The vorticity at which a superconducting disc nucleates in a non-uniform field

The linearized Ginzburg–Landau operator H = (−i∇ − A)² acts on the continuum disc r < 1, with ∂ψ/∂r = 0 at r = 1. The field is B = 14 − 4r², so A_φ = 7r − r³. Which angular factor e^(imφ) has the lowest level E, and what is E?

Bounds are rounded outwards (lower ones down, upper ones up). Gaps come from the printed numbers.

The enclosed flux is Φ = 7r² − r⁴ quanta, and sector m has the potential (m − Φ)²/r². Since 0 ≤ Φ ≤ 6, any m < 0 or m > 6 has a higher potential everywhere than the nearer of those two, and can't be lowest. Put x = r² and write the radial function as r^|m| f(x). For f > 0 obeying the boundary conditions, a sector's lowest level lies within the range of Hf/f (Barta). When its numerator and denominator are expanded in x^j(1 − x)^(n − j), with n the larger degree, Hf/f is a weighted mean of the ratios of their coefficients. Numerical solutions suggest separating the sectors at 6.1.

m = 4: Hf = −4x f″ − 20f′ − (56 − 57x + 14x² − x³)f, with f′(1) = −2f(1).
  f = 54 − 166x + 273x² − 304x³ + 242x⁴ − 133x⁵ + 45x⁶ − 7x⁷, f′ = −166 + 546x − 912x² + 968x³ − 665x⁴ + 270x⁵ − 49x⁶,
  Hf/f = (296 − 730x + 30x² + 3987x³ − 10928x⁴ + 14971x⁵ − 11637x⁶ + 5061x⁷ − 1162x⁸ + 143x⁹ − 7x¹⁰)/(54 − 166x + 273x² − 304x³ + 242x⁴ − 133x⁵ + 45x⁶ − 7x⁷).
The ratios are 296/54 ≈ 5.48, 2230/374 ≈ 5.96, 6780/1209 ≈ 5.61, 13467/2384 ≈ 5.65, 18661/3154 ≈ 5.92, 17422/2915 ≈ 5.98, 11123/1904 ≈ 5.84, 5088/867 ≈ 5.87, 1596/263 ≈ 6.07, 280/48 ≈ 5.83, 24/4 ≈ 6.00, all below 6.1.

m = 0: Hf = −4x f″ − 4f′ + (49x − 14x² + x³)f, with f′(1) = 0.
  f = 3 − 5x + 4x² − x³, f′ = −5 + 8x − 3x²,
  Hf/f = (20 + 83x − 251x² + 269x³ − 110x⁴ + 18x⁵ − x⁶)/(3 − 5x + 4x² − x³).
The ratios are 20/3 ≈ 6.67, 203/13 ≈ 15.62, 464/24 ≈ 19.33, 495/25 ≈ 19.80, 321/16 ≈ 20.06, 136/6 ≈ 22.67, 28/1 ≈ 28.00, all above 6.1.

m = 1: Hf = −4x f″ − 8f′ − (14 − 51x + 14x² − x³)f, with f′(1) = −½f(1).
  f = 15 − 42x + 59x² − 47x³ + 21x⁴ − 4x⁵, f′ = −42 + 118x − 141x² + 84x³ − 20x⁴,
  Hf/f = (126 − 63x − 922x² + 2590x³ − 3079x⁴ + 1844x⁵ − 545x⁶ + 77x⁷ − 4x⁸)/(15 − 42x + 59x² − 47x³ + 21x⁴ − 4x⁵).
The ratios are 126/15 ≈ 8.40, 945/78 ≈ 12.12, 2165/185 ≈ 11.70, 2791/265 ≈ 10.53, 2656/251 ≈ 10.58, 1839/160 ≈ 11.49, 788/67 ≈ 11.76, 188/17 ≈ 11.06, 24/2 ≈ 12.00, all above 6.1.

m = 2: Hf = −4x f″ − 12f′ − (28 − 53x + 14x² − x³)f, with f′(1) = −f(1).
  f = 9 − 26x + 38x² − 32x³ + 15x⁴ − 3x⁵, f′ = −26 + 76x − 96x² + 60x³ − 15x⁴,
  Hf/f = (60 − 11x − 648x² + 1843x³ − 2254x⁴ + 1365x⁵ − 401x⁶ + 57x⁷ − 3x⁸)/(9 − 26x + 38x² − 32x³ + 15x⁴ − 3x⁵).
The ratios are 60/9 ≈ 6.67, 469/46 ≈ 10.20, 955/108 ≈ 8.84, 1084/154 ≈ 7.04, 1056/145 ≈ 7.28, 794/91 ≈ 8.73, 329/37 ≈ 8.89, 64/9 ≈ 7.11, 8/1 ≈ 8.00, all above 6.1.

m = 3: Hf = −4x f″ − 16f′ − (42 − 55x + 14x² − x³)f, with f′(1) = −(3/2)f(1).
  f = 64 − 193x + 320x² − 368x³ + 319x⁴ − 209x⁵ + 98x⁶ − 29x⁷ + 4x⁸, f′ = −193 + 640x − 1104x² + 1276x³ − 1045x⁴ + 588x⁵ − 203x⁶ + 32x⁷,
  Hf/f = (400 − 1174x + 1545x² + 94x³ − 4871x⁴ + 10627x⁵ − 12325x⁶ + 8445x⁷ − 3344x⁸ + 724x⁹ − 85x¹⁰ + 4x¹¹)/(64 − 193x + 320x² − 368x³ + 319x⁴ − 209x⁵ + 98x⁶ − 29x⁷ + 4x⁸).
The ratios are 400/64 ≈ 6.25, 3226/511 ≈ 6.31, 11805/1910 ≈ 6.18, 27169/4387 ≈ 6.19, 42621/6855 ≈ 6.22, 47202/7638 ≈ 6.18, 38032/6187 ≈ 6.15, 22450/3641 ≈ 6.17, 9405/1525 ≈ 6.17, 2648/433 ≈ 6.12, 468/75 ≈ 6.24, 40/6 ≈ 6.67, all above 6.1.

m = 5: Hf = −4x f″ − 24f′ − (70 − 59x + 14x² − x³)f, with f′(1) = −(5/2)f(1).
  f = 36 − 115x + 187x² − 193x³ + 129x⁴ − 51x⁵ + 9x⁶, f′ = −115 + 374x − 579x² + 516x³ − 255x⁴ + 54x⁵,
  Hf/f = (240 − 298x − 1851x² + 7613x³ − 12950x⁴ + 11694x⁵ − 5638x⁶ + 1374x⁷ − 177x⁸ + 9x⁹)/(36 − 115x + 187x² − 193x³ + 129x⁴ − 51x⁵ + 9x⁶).
The ratios are 240/36 ≈ 6.67, 1862/209 ≈ 8.91, 4405/563 ≈ 7.82, 6472/920 ≈ 7.03, 7409/994 ≈ 7.45, 5734/730 ≈ 7.85, 2585/364 ≈ 7.10, 744/119 ≈ 6.25, 180/23 ≈ 7.83, 16/2 ≈ 8.00, all above 6.1.

m = 6: Hf = −4x f″ − 28f′ − (84 − 61x + 14x² − x³)f, with f′(1) = −3f(1).
  f = 24 − 78x + 123x² − 118x³ + 71x⁴ − 25x⁵ + 4x⁶, f′ = −78 + 246x − 354x² + 284x³ − 125x⁴ + 24x⁵,
  Hf/f = (168 + 144x − 2682x² + 7171x³ − 9462x⁴ + 7054x⁵ − 2973x⁶ + 665x⁷ − 81x⁸ + 4x⁹)/(24 − 78x + 123x² − 118x³ + 71x⁴ − 25x⁵ + 4x⁶).
The ratios are 168/24 ≈ 7.00, 1656/138 ≈ 12.00, 4518/363 ≈ 12.45, 6541/575 ≈ 11.38, 6474/602 ≈ 10.75, 4687/429 ≈ 10.93, 2349/207 ≈ 11.35, 773/65 ≈ 11.89, 152/12 ≈ 12.67, 8/1 ≈ 8.00, all above 6.1.

So the ground state has m = 4. Polynomials fitted to flatten Hf/f about the numerical energies, checked exactly, for it and for m = 3, which lies about 0.343 higher:
degree | E ≥ | E ≤ | m = 3 level ≥ | ≤ | E's gap/splitting | seconds
3 | −9 | 14 | −6 | 12 | 67 | 0.007
4 | 2.4 | 8.4 | 3.5 | 8.2 | 17 | 0.01
6 | 5.77 | 6.01 | 6.14 | 6.33 | 0.70 | 0.01
8 | 5.8892 | 5.8942 | 6.2323 | 6.2364 | 0.015 | 0.02
11 | 5.8917038 | 5.8917113 | 6.2343707 | 6.2343770 | 2.2e-5 | 0.03
15 | 5.89170756596 | 5.89170756647 | 6.23437385733 | 6.23437385775 | 1.5e-9 | 0.07

The candidate sectors' lowest levels are about 13.009 (m = 0), 10.869 (m = 1), 8.151 (m = 2), 6.2344 (m = 3), 5.8917 (m = 4), 7.435 (m = 5) and 10.993 (m = 6). The commutator bound H ≥ B would claim 10, which is false here: it omits a boundary term.

The lowest sector as B is scaled:
factor | m | lower | upper
0.3 | 1 | 1.7062 | 1.7063
0.55 | 2 | 3.1812 | 3.1813
0.85 | 3 | 4.8758 | 4.8759
1 | 4 | 5.8917 | 5.8918
1.1 | 4 | 6.4534 | 6.4535